Two unequal rooms joined by two doors

The hard box 0 < x < 16, 0 < y < 10 has a thin hard wall at x = 13, open for 0 < y < 3 and 6 < y < 9. Bound the lowest levels of the continuum −∇².

Bounds, including those on the lowest level's shift, are rounded outwards (lower ones down, upper ones up). Gaps, percentages and the shift come from the printed numbers.

Without the wall, the first levels are 89π²/6400 = 0.1372 and 41π²/1600 = 0.2529. With the doors shut, the first is 269π²/16900 = 0.157096. At energy E, the mode sin qy with q = mπ/10 has κ = √(q² − E), and with unit value at the wall and zero at both ends, its slope drops there by D = κ(coth 13κ + coth 3κ).

Weinstein's method lowers the levels by relaxing ψ = 0 on the wall to the single condition ∫gψ dy = 0. Take g = 8 on (3, 3.25), 4 on (3.25, 5.75), 12 on (5.75, 6), 6 on (9, 9.25) and 1 on (9.25, 10), so that G = ∫g sin qy dy = [8 cos(3q) − 4 cos(13q/4) + 8 cos(23q/4) − 12 cos(6q) + 6 cos(9q) − 5 cos(37q/4) − cos(10q)]/q. At E = 0.154:

m | κ | D | G | G²/D ≤
1 | 0.235168i | −2.5033 | 14.6691 | −85.95
2 | 0.4907 | 1.036 | 2.106 | 4.29
3 | 0.8569 | 1.724 | −7.277 | 30.72
4 | 1.1938 | 2.389 | −4.147 | 7.20
5 | 1.521 | 3.042 | 3.814 | 4.79
6 | 1.8437 | 3.687 | −3.223 | 2.82
7 | 2.164 | 4.328 | 3.371 | 2.63
8 | 2.4824 | 4.965 | 2.640 | 1.41
9 | 2.800 | 5.600 | 0.059 | 0.01
10 | 3.117 | 6.234 | −4.768 | 3.65

The later terms add at most 8.82, for a total of at most −19.61. A negative total means that the constraint removes the one level below E, so λ₁ ≥ 0.154. From above, let ψ solve −∇²ψ = Eψ in each room. Across the doors it is piecewise linear, with 0 at the ends and 4 at 1.5, 4 at 2.5, 5 at 6.5, 6 at 7.5 and 4 at 8.5. Its transform is F = [8/3 sin(3q/2) + 8 sin(5q/2) − 8 sin(3q) − 10 sin(6q) + 9 sin(13q/2) + 3 sin(15q/2) + 6 sin(17q/2) − 8 sin(9q)]/q². At E = 0.155:

m | κ | D | F | F²D ≤
1 | 0.2372845i | −3.891 | 12.9385 | −651.3
2 | 0.4897 | 1.034 | −5.082 | 26.8
3 | 0.8563 | 1.723 | 13.356 | 307.4
4 | 1.1934 | 2.389 | 5.186 | 64.3
5 | 1.521 | 3.042 | −3.248 | 32.1
6 | 1.8434 | 3.687 | 3.662 | 49.5
7 | 2.1636 | 4.3272 | −3.1155 | 42.1
8 | 2.482 | 4.964 | −1.918 | 18.3
9 | 2.800 | 5.600 | −0.433 | 1.1
10 | 3.117 | 6.234 | 1.756 | 19.3

The later terms add at most 73.1, for a total of at most −17.3. This has the sign of ∫|∇ψ|² − Eψ², so λ₁ ≤ 0.155. With several functions of each kind the sums become matrices, whose negative eigenvalues count the levels. The first row below starts afresh, with a constant g on each piece of wall and a single hat function in each door, and later rows subdivide these, most finely near the wall's tips.

functions g, ψ | λ₁ | λ₂ | λ₃ | λ₄ | λ₁'s gap/shift | time
2, 2 | 0.1542 to 0.1555 | 0.3187 to 0.3250 | 0.436 to 0.449 | 0.549 to 0.597 | 55% | 90 ms
9, 8 | 0.15463 to 0.15485 | 0.3209 to 0.3220 | 0.4461 to 0.4469 | 0.5801 to 0.5848 | 9.3% | 0.1 s
18, 18 | 0.154704 to 0.154756 | 0.3213 to 0.3216 | 0.4464 to 0.4466 | 0.5818 to 0.5830 | 2.2% | 0.3 s
37, 38 | 0.1547255 to 0.1547300 | 0.3214 to 0.3215 | 0.4464 to 0.4466 | 0.5823 to 0.5825 | 0.19% | 0.3 s

The shift of λ₁ from the shut room is 0.002366 to 0.002371, and the table divides by the first. That is 12% of what removing the wall would give, with 60% of it open.